Solvable potentials from below for a quartic potential with a 1/r⁴ core in three dimensions

(a) A particle in three dimensions has H = −∇² + V with V = 9r⁴ + 1/r⁴ (ħ²/2m = 1). E₀ < E₁ < … are its levels with angular momentum ℓ = 1. Bound the first levels from below, each by its own solvable potential, and enclose the spacing E₁ − E₀.
(b) As in (a), with ℓ = 3.

Bounds are rounded outwards (lower ones down, upper ones up). Percentages and bounds on E₁ − E₀ come from the rounded numbers as printed.

(a) Writing ψ = rYf(r), with Y a spherical harmonic, makes f a radial function in 5 dimensions, with ∇²f = f″ + 4f′/r and weight r⁴.

By the min–max principle, V ≥ V₀ + C everywhere puts each level at least C above the matching level of V₀. The best V₀ can differ for each n.

Level n = 0. The isotonic potential V₀ = 25r² + 133/(16r²) has levels eₙ = 5(4n + 17/2). Since
  r⁴(V − V₀ + 187/8) = 9r⁸ − 25r⁶ + 187r⁴/8 − 133r²/16 + 1 = 9(r⁴ − 25r²/18 + 1/3)² + r⁴/72 + r²/48 ≥ 0
min–max gives E₀ ≥ 85/2 − 187/8 = 153/8.

Level n = 1. The isotonic potential V₀ = 121r²/4 + 10/r² has levels eₙ = (11/2)(4n + 9). Since
  r⁴(V − V₀ + 63/2) = 9r⁸ − 121r⁶/4 + 63r⁴/2 − 10r² + 1 = 9(r⁴ − 121r²/72 + 1/3)² + 47r⁴/576 + r²/12 ≥ 0
min–max gives E₁ ≥ 143/2 − 63/2 = 40.

Level n = 2. The isotonic potential V₀ = 36r² + 189/(16r²) has levels eₙ = 6(4n + 19/2). Since
  r⁴(V − V₀ + 42) = 9r⁸ − 36r⁶ + 42r⁴ − 189r²/16 + 1 = 9(r⁴ − 2r² + 1/3)² + 3r²/16 ≥ 0
min–max gives E₂ ≥ 105 − 42 = 63.

Upper bounds. The eigenvalues of H on any two-dimensional subspace, its Ritz values, lie above E₀ and E₁ in turn. Take φ = r^(5/2) e^(−3r²) and the orthogonal χ = (r² − 5/6)φ. Matrix elements are taken as (g, Hh) = ∫(g′h′ + Vgh). Averaging over the normalized φ², ⟨rⁿ⁺²⟩/⟨rⁿ⟩ = (n + 10)/12, so ⟨1/r⁴⟩ = 3, ⟨1/r²⟩ = 3/2, ⟨r²⟩ = 5/6, ⟨r⁴⟩ = 5/6, ⟨r⁶⟩ = 35/36 and ⟨r⁸⟩ = 35/27. Then
  (φ, Hφ) = ⟨9r⁴ + 36r² − 30 + 25/(4r²) + 1/r⁴⟩ = 15/2 + 30 − 30 + 75/8 + 3 = 159/8
  (φ, Hχ) = ⟨9r⁶ + 57r⁴/2 − 72r² + 145/4 − 101/(24r²) − 5/(6r⁴)⟩ = 35/4 + 95/4 − 60 + 145/4 − 101/16 − 5/2 = −1/16
  (χ, Hχ) = ⟨9r⁸ + 21r⁶ − 431r⁴/4 + 461r²/4 − 463/12 + 385/(144r²) + 25/(36r⁴)⟩ = 35/3 + 245/12 − 2155/24 + 2305/24 − 463/12 + 385/96 + 25/12 = 187/32
  ‖χ‖² = ⟨r⁴ − 5r²/3 + 25/36⟩ = 5/6 − 25/18 + 25/36 = 5/36
The Ritz values solve (E − 159/8)(E − 1683/40) = 9/320, so E₀ ≤ 1239/40 − √((111/10)² + 9/320) < 19.88 and E₁ ≤ 1239/40 + √((111/10)² + 9/320) < 42.08.

So 19.12 ≤ E₀ ≤ 19.88 and 40.00 ≤ E₁ ≤ 42.08, which gives 20.12 ≤ E₁ − E₀ ≤ 22.96. Numerically (not certified) the levels are 19.804, 41.952 and 66.762, so the lower bounds 19.12, 40.00 and 63.00 miss by 3.1%, 8.8% and 17% of the first spacing.

(b) Writing ψ = r³Yf(r), with Y a spherical harmonic, makes f a radial function in 9 dimensions, with ∇²f = f″ + 8f′/r and weight r⁸.

Level n = 0. The isotonic potential V₀ = 25r² + 8/r² has levels eₙ = 5(4n + 11). Since
  r⁴(V − V₀ + 185/8) = 9r⁸ − 25r⁶ + 185r⁴/8 − 8r² + 1 = 9(r⁴ − 25r²/18 + 3/10)² + (25/76)(r² − 19/25)² + 239r⁴/6840 ≥ 0
min–max gives E₀ ≥ 55 − 185/8 = 255/8.

Level n = 1. The isotonic potential V₀ = 784r²/25 + 246/(25r²) has levels eₙ = (28/5)(4n + 57/5). Since
  r⁴(V − V₀ + 33) = 9r⁸ − 784r⁶/25 + 33r⁴ − 246r²/25 + 1 = 9(r⁴ − 392r²/225 + 3/10)² + (1586/5625)(r² − 1215/1586)² + 389/15860 ≥ 0
min–max gives E₁ ≥ 2156/25 − 33 = 1331/25.

Level n = 2. The isotonic potential V₀ = 625r²/16 + 51/(4r²) has levels eₙ = (25/4)(4n + 12). Since
  r⁴(V − V₀ + 97/2) = 9r⁸ − 625r⁶/16 + 97r⁴/2 − 51r²/4 + 1 = 9(r⁴ − 625r²/288 + 1/3)² + 1055r⁴/9216 + 13r²/48 ≥ 0
min–max gives E₂ ≥ 125 − 97/2 = 153/2.

Upper bounds. Take φ = r^(3/2) e^(−3r²) and the orthogonal χ = (r² − 1)φ. Averaging over the normalized φ², ⟨rⁿ⁺²⟩/⟨rⁿ⟩ = (n + 12)/12, so ⟨1/r⁴⟩ = 9/5, ⟨1/r²⟩ = 6/5, ⟨r²⟩ = 1, ⟨r⁴⟩ = 7/6, ⟨r⁶⟩ = 14/9 and ⟨r⁸⟩ = 7/3. Then
  (φ, Hφ) = ⟨9r⁴ + 36r² − 18 + 9/(4r²) + 1/r⁴⟩ = 21/2 + 36 − 18 + 27/10 + 9/5 = 33
  (φ, Hχ) = ⟨9r⁶ + 27r⁴ − 66r² + 93/4 − 5/(4r²) − 1/r⁴⟩ = 14 + 63/2 − 66 + 93/4 − 3/2 − 9/5 = −11/20
  (χ, Hχ) = ⟨9r⁸ + 18r⁶ − 105r⁴ + 433r²/4 − 55/2 + 1/(4r²) + 1/r⁴⟩ = 21 + 28 − 245/2 + 433/4 − 55/2 + 3/10 + 9/5 = 187/20
  ‖χ‖² = ⟨r⁴ − 2r² + 1⟩ = 7/6 − 2 + 1 = 1/6
The Ritz values solve (E − 33)(E − 561/10) = 363/200, so E₀ ≤ 891/20 − √((231/20)² + 363/200) < 33.0 and E₁ ≤ 891/20 + √((231/20)² + 363/200) < 56.2.

So 31.8 ≤ E₀ ≤ 33.0 and 53.2 ≤ E₁ ≤ 56.2, which gives 20.2 ≤ E₁ − E₀ ≤ 24.4. Numerically (not certified) the levels are 32.90, 56.10 and 81.51, so the lower bounds 31.8, 53.2 and 76.5 miss by 4.7%, 13% and 22% of the first spacing.